A ground-state bootstrap for a spin-½ chain with XXZ, ZXX, ZZ and X terms

Each site n ∈ ℤ has a spin ½, with Pauli matrices Xₙ, Yₙ, Zₙ, and

H = Σₙ [−XₙXₙ₊₁Zₙ₊₂ − ZₙXₙ₊₁Xₙ₊₂ + 0.25 ZₙZₙ₊₁ + 1.5 Xₙ].

Without a trial state, bound ⟨ZₙZₙ₊₁⟩ and the energy per site, e, in every translation-invariant ground state.

Bounds are rounded outwards (lower ones down, upper ones up). Widths and percentages come from the printed bounds.

A ground state is stationary and no local operator A can lower its energy, so ⟨[H, A]⟩ = 0 and ⟨A†[H, A]⟩ ≥ 0. Here

[H, Xₙ] = 2i(0.25Zₙ₋₁Yₙ + 0.25YₙZₙ₊₁ − Xₙ₋₂Xₙ₋₁Yₙ − YₙXₙ₊₁Xₙ₊₂),
[H, Yₙ] = 2i(1.5Zₙ − 0.25Zₙ₋₁Xₙ − 0.25XₙZₙ₊₁ + Xₙ₋₂Xₙ₋₁Xₙ − Zₙ₋₂Xₙ₋₁Zₙ − Xₙ₋₁ZₙZₙ₊₁ − Zₙ₋₁ZₙXₙ₊₁ + XₙXₙ₊₁Xₙ₊₂ − ZₙXₙ₊₁Zₙ₊₂),
[H, Zₙ] = 2i(−1.5Yₙ + Zₙ₋₂Xₙ₋₁Yₙ + Xₙ₋₁YₙZₙ₊₁ + Zₙ₋₁YₙXₙ₊₁ + YₙXₙ₊₁Zₙ₊₂).

A semidefinite program over locally translation-invariant density matrices on four spins gives only ⟨ZₙZₙ₊₁⟩ ≥ −1. Each line adds one equation, or the real part of one inequality, rescaled and with its strings translated to the origin. It was picked for its gain and brevity, from up to 12 violated ones tried at that step. Its value at the previous optimum and the program's new bound follow.
- A = Y₁ − iZ₁: ⟨6X₁ − 4X₁Z₂ − 4Z₁X₂ + Z₁Z₂ − 4X₁Z₃ − 4Z₁X₃ − 10X₁X₂Z₃ − 10Z₁X₂X₃⟩ ≤ −6 (was −1.00), and now ⟨ZₙZₙ₊₁⟩ ≥ −0.790.
- A = Z₁Y₂: ⟨X₁ + 6Y₁Y₂ + 4Z₁X₂ − 6Z₁Z₂ + Z₁X₂Z₃ − 4Z₁X₂X₃X₄ − 4Z₁X₂Y₃Y₄ + 4Z₁Z₂X₃Z₄⟩ = 0 (was 6.53), and now ⟨ZₙZₙ₊₁⟩ ≥ −0.751.
- A = Y₁Z₂: ⟨X₁ + 4X₁Z₂ + 6Y₁Y₂ − 6Z₁Z₂ + Z₁X₂Z₃ − 4X₁X₂X₃Z₄ − 4Y₁Y₂X₃Z₄ + 4Z₁X₂Z₃Z₄⟩ = 0 (was 3.65), and now ⟨ZₙZₙ₊₁⟩ ≥ −0.722.
- A = Y₁X₂: ⟨6Z₁X₂ − 4Z₁Z₂ + 4X₁X₃ − 4Z₁Z₃ + Y₁Y₂Z₃ − Z₁X₂X₃ + 4X₁X₂X₃X₄ − 4Y₁Y₂X₃X₄ − 4Z₁X₂Z₃X₄⟩ = 0 (was 0.85), and now ⟨ZₙZₙ₊₁⟩ ≥ −0.715.

Starting afresh from ⟨ZₙZₙ₊₁⟩ ≤ 1:
- A = Y₁Z₂: ⟨X₁ + 4X₁Z₂ + 6Y₁Y₂ − 6Z₁Z₂ + Z₁X₂Z₃ − 4X₁X₂X₃Z₄ − 4Y₁Y₂X₃Z₄ + 4Z₁X₂Z₃Z₄⟩ = 0 (was −6.00), and now ⟨ZₙZₙ₊₁⟩ ≤ 0.873.
- A = Y₁Y₂ − iZ₁Y₂: ⟨12X₁ + 6X₁X₂ − 4Z₁X₂ + 2Z₁Z₂ − 6X₁X₂Z₃ + X₁Z₂Z₃ − 10Z₁X₂X₃ − 4X₁X₂X₃Z₄ − 4X₁Z₂X₃X₄⟩ ≤ −6 (was 4.02), and now ⟨ZₙZₙ₊₁⟩ ≤ 0.804.
- A = X₁Y₂: ⟨6X₁Z₂ − 4Z₁Z₂ + 4X₁X₃ − 4Z₁Z₃ − X₁X₂Z₃ + Z₁Y₂Y₃ + 4X₁X₂X₃X₄ − 4X₁X₂Y₃Y₄ − 4X₁Z₂X₃Z₄⟩ = 0 (was −3.85), and now ⟨ZₙZₙ₊₁⟩ ≤ 0.777.
- A = 2X₁ + Z₁X₂: ⟨3X₁ − 6Z₁X₂ + 9Z₁Z₂ + 4X₁X₃ + 4Z₁Z₃ − 10X₁X₂Z₃ − Y₁Y₂Z₃ − 15Z₁X₂X₃ + 4X₁X₂X₃X₄ + 4Y₁Y₂X₃X₄ + 4Z₁X₂Z₃X₄⟩ ≤ 0 (was 2.96), and now ⟨ZₙZₙ₊₁⟩ ≤ 0.732.

Starting afresh from e ≤ 2.336:
- A = Z₁Y₂ − 2iZ₁Z₂: ⟨30X₁ + 12X₁X₂ − 8X₁Z₂ + Z₁Z₂ − 8Z₁X₃ − 18X₁X₂Z₃ − 22Z₁X₂X₃ − 8Z₁X₂X₃X₄⟩ ≤ −12 (was 63.62), and now e ≤ 0.210.
- A = X₁Y₂ − 2iX₁Z₂: ⟨15X₁ − 8X₁Z₂ − 8Z₁X₂ + 5Z₁Z₂ − 8X₁Z₃ − 32X₁X₂Z₃ − 12Z₁X₂X₃ + 2Z₁Z₂X₃ − 8X₁X₂Z₃X₄⟩ ≤ −12 (was 9.78), and now e ≤ 0.046.
- A = 2Y₁Z₂ − iZ₁Z₂: ⟨15X₁ + 6X₁X₂ − 4Z₁X₂ + 2Z₁Z₂ − 4X₁Z₃ − 14X₁X₂Z₃ − 6Z₁X₂X₃ − 4X₁X₂X₃Z₄⟩ ≤ −6 (was −0.27), and now e ≤ 0.007.

The state may be averaged over complex conjugation and over the Pauli strings that commute with H, which settles many equations. With the remaining ones that fit the window (for single strings A within it), and the inequalities of all A on k adjacent spins, the bounds are as follows. Widths are those of e, relative to the estimate |e| ≈ 2.13989 from the trial state below.

spins | k | equations | ⟨ZₙZₙ₊₁⟩ | e | width / |e| | time
3 | 1 | 1 | −0.965 to 0.953 | −2.506 to 0.565 | 144% | 0.08 s
4 | 2 | 5 | −0.604 to 0.629 | −2.230 to −0.432 | 84% | 0.2 s
5 | 3 | 22 | −0.183 to 0.146 | −2.1558 to −1.414 | 35% | 2 s
6 | 3 | 94 | −0.057 to 0.097 | −2.144 to −1.724 | 20% | 32 s

A matrix-product state of bond dimension 32 has ⟨ZₙZₙ₊₁⟩ = 0.0510 and proves e ≤ −2.13989. On five spins:

conditions | ⟨ZₙZₙ₊₁⟩
equations only | −0.777 to 0.774
equations, k = 1 | −0.648 to 0.658
equations, k = 2 | −0.537 to 0.503
equations, k = 3 | −0.183 to 0.146
e ≤ −2.13989 only | −0.051 to 0.143
equations, k = 3, e ≤ −2.13989 | 0.028 to 0.069

The interval from commutators, of width 0.329, is 1.7 times wider than the one from the trial energy, of width 0.194. On five spins positivity alone gives e ≥ −2.1575, and commutators raise that to −2.1558, closing about 10% of its gap to −2.13989. Without a trial state, the best bounds are −0.057 ≤ ⟨ZₙZₙ₊₁⟩ ≤ 0.097 and −2.144 ≤ e ≤ −1.724. They come from the first table's row for six spins. The programs' certificates are not printed.